Ground-state bootstrap of two coupled Kerr oscillators with two-photon driving

Bosonic modes a and b have, with no cut-off on the number of quanta,
  H = a†²a² − 3a†a − 0.25(a†² + a²) + 2b†²b² + 2(b†² + b²) − 0.25(a†b†a + a†ab) − 0.5(a†²b + b†a²).
Bound its lowest eigenvalue E₀ on both sides.

Bounds, including derived ones, are rounded outwards (lower ones down, upper ones up). Widths, growth factors and percentages come from the printed numbers, and keep two significant digits.

Means are taken in a ground state, averaged over a → −a and complex conjugation, so they are real. The equations of motion are
  [a, H] = 2a†a² − a†b − 0.25b†a − 0.25ab − 0.5a† − 3a
  [b, H] = 4b†b² − 0.25a†a − 0.5a² + 4b†
Stationarity, ⟨[O, H]⟩ = 0, gives
  O = b: 4⟨b†b²⟩ − 0.5⟨a²⟩ − 0.25⟨a†a⟩ + 4⟨b⟩ = 0
  O = a²: 4⟨a†a³⟩ − 0.5⟨a²b⟩ − 0.5⟨b†a²⟩ − 2⟨a†ab⟩ − 4⟨a²⟩ − ⟨a†a⟩ − ⟨b⟩ − 0.5 = 0
  O = b²: 8⟨b†b³⟩ − ⟨a²b⟩ − 0.5⟨a†ab⟩ + 4⟨b²⟩ + 8⟨b†b⟩ + 4 = 0
  O = a†ab: 4⟨a†b†ab²⟩ − 0.5⟨a†a³⟩ − 0.25⟨a†²a²⟩ + ⟨b†a²b⟩ − ⟨b†²a²⟩ + 0.5⟨a²b⟩ − 0.5⟨b†a²⟩ + 4⟨a†ab⟩ − 0.25⟨a†a⟩ = 0
  O = b†a²: 4⟨a†b†a³⟩ − 4⟨b†²a²b⟩ + 0.25⟨a†a³⟩ + 0.5⟨a†²a²⟩ − 0.5⟨b†a²b⟩ − 0.5⟨b†²a²⟩ − 2⟨a†b†ab⟩ − 4⟨a²b⟩ − 4⟨b†a²⟩ − ⟨a†ab⟩ − ⟨b†b⟩ − 0.5⟨b⟩ = 0
No operator lowers the ground energy, so ⟨O†[H, O]⟩ ≥ 0:
  O = a: −2⟨a†²a²⟩ + ⟨b†a²⟩ + 0.5⟨a†ab⟩ + 0.5⟨a²⟩ + 3⟨a†a⟩ ≥ 0
  O = a†: 2⟨a†²a²⟩ − ⟨b†a²⟩ − 0.5⟨a†ab⟩ − 0.5⟨a²⟩ + ⟨a†a⟩ − 0.5⟨b⟩ − 3 ≥ 0
  O = b: −4⟨b†²b²⟩ + 0.5⟨b†a²⟩ + 0.25⟨a†ab⟩ − 4⟨b²⟩ ≥ 0
  O = b†: 4⟨b†²b²⟩ − 0.5⟨b†a²⟩ − 0.25⟨a†ab⟩ + 4⟨b²⟩ + 8⟨b†b⟩ ≥ 0
  O = a†a: 2⟨b†a²⟩ + ⟨a²⟩ ≥ 0
  O = a†b: 2⟨a†²b†a²b⟩ − 4⟨a†b†²ab²⟩ + 0.5⟨a†b†a³⟩ + 0.25⟨a†²a²b⟩ − ⟨b†²a²b⟩ − 0.5⟨a†b†ab²⟩ − 0.5⟨b†a²b⟩ − 4⟨a†ab²⟩ + ⟨a†b†ab⟩ − 4⟨b†²b²⟩ + 0.5⟨b†a²⟩ + 0.5⟨a†ab⟩ − 0.5⟨b†b²⟩ − 4⟨b²⟩ − 3⟨b†b⟩ ≥ 0

For a short certificate, H equals −9.1 + v†Gv, where the positive pivots of G's Gaussian elimination show that it is a sum of squares:
  v = (b², a², b†b, a†a, b, b†, 1), G = [1.591, 0, 0, 0, −0.39, 0, 1.88; 0, 0.322, 0, 0, −0.5, 0, −0.25; 0, 0, 0.409, 0, 0.245, 0.145, −0.775; 0, 0, 0, 0.678, −0.145, −0.105, −1.839; −0.39, −0.5, 0.245, −0.145, 1.0646, 0.12, −0.15; 0, 0, 0.145, −0.105, 0.12, 0.0764, 0.005; 1.88, −0.25, −0.775, −1.839, −0.15, 0.005, 9.0236], pivots ≈ 1.6, 0.32, 0.41, 0.68, 0.015, 0.0010, 0.15
So E₀ ≥ −9.1. With squares only, the optimum has ⟨(a†a − 2)(a†a − 3)⟩ = −0.050, which no whole number of quanta allows. Imposing the sign of such products, near the mean numbers that diagonalization gives for the Kerr modes and their total, closes 0.33% of its distance from the best upper bound found below.

By themselves, squares O†O with O above degree 2 add nothing, since their leading terms can't cancel. They count in the rows that impose both ⟨O†O⟩ ≥ 0 and ⟨O†[H, O]⟩ ≥ 0, which do not use the products. The table has the least and greatest ⟨H⟩ that the constraints allow, for all O up to a degree, from exactly checked semidefinite duals. The width between them is relative to 0.952, the best upper bound's gain over the best coherent state, whose energy is about −6.456.

constraints | free moments | lower | upper | width | seconds
squares only | 21 | −8.3938 | none | — | 0.04
squares and such products | 21 | −8.3905 | none | — | 0.1
both, degree 2 | 32 | −8.3938 | −2.561 | 6.1 | 0.1
both, degree 3 | 70 | −7.573 | −5.179 | 2.5 | 0.7
both, degree 4 | 128 | −7.4097 | −6.869 | 0.57 | 6
both, degree 5 | 210 | −7.407904496 | −7.346 | 0.065 | 50

A trial state with 30 oscillator states a mode gives E₀ ≤ −7.407904493. With constraints left out at degree 4, each bound's distance from the opposite end of the best interval, [−7.407904496, −7.407904493], grows by the factor in brackets:

restriction | lower | upper
O above degree 2 only annihilates | −8.087 (×380) | −3.373 (×7.5)
O above degree 2 has at most one creation operator | −7.631 (×120) | −5.364 (×3.8)
no O above degree 2 mixes modes | −7.594 (×100) | −5.025 (×4.4)
⟨O†[H, O]⟩ ≥ 0 only to degree 3, stationarity kept | −7.4145 (×3.7) | −6.445 (×1.8)
⟨O†O⟩ only to degree 3 | −7.500 (×51) | −6.261 (×2.1)

With ⟨H⟩ at most the trial state's energy, the constraints bound other means, beside uncertified values.

mean of | certified at degree 4 | an optimum with squares only
a†a | [2.393, 2.417] | 2.69
b†b | [1.2420, 1.2452] | 1.41
a†²a² | [4.174, 4.258] | 4.71
a†² + a² | [2.057, 2.076] | 1.45
a†b†ab | [2.807, 2.840] | 3.72

The best coherent state, rounded to a = 1.3 + 0.7i and b = 0.1 + 1.1i, gives E₀ ≤ −6.441. On the Fock states |2, 1⟩, |2, 3⟩, |4, 0⟩, |4, 1⟩, |4, 2⟩,
  H = [−4, 2√6, −√3, −0.5√3, 0; 2√6, 8, 0, 0, −3; −√3, 0, 0, −1, 2√2; −0.5√3, 0, −1, 0, −√2; 0, −3, 2√2, −√2, 4],
and the vector (1, −0.37, 0.36, 0.15, −0.18) gives E₀ ≤ −6.58. The ratio ⟨a†²a²⟩/⟨a†a⟩² is in [0.714, 0.744], so the number distribution is narrower than Poisson's. The covariance of a†a and b†b is negative, in [−0.203, −0.132].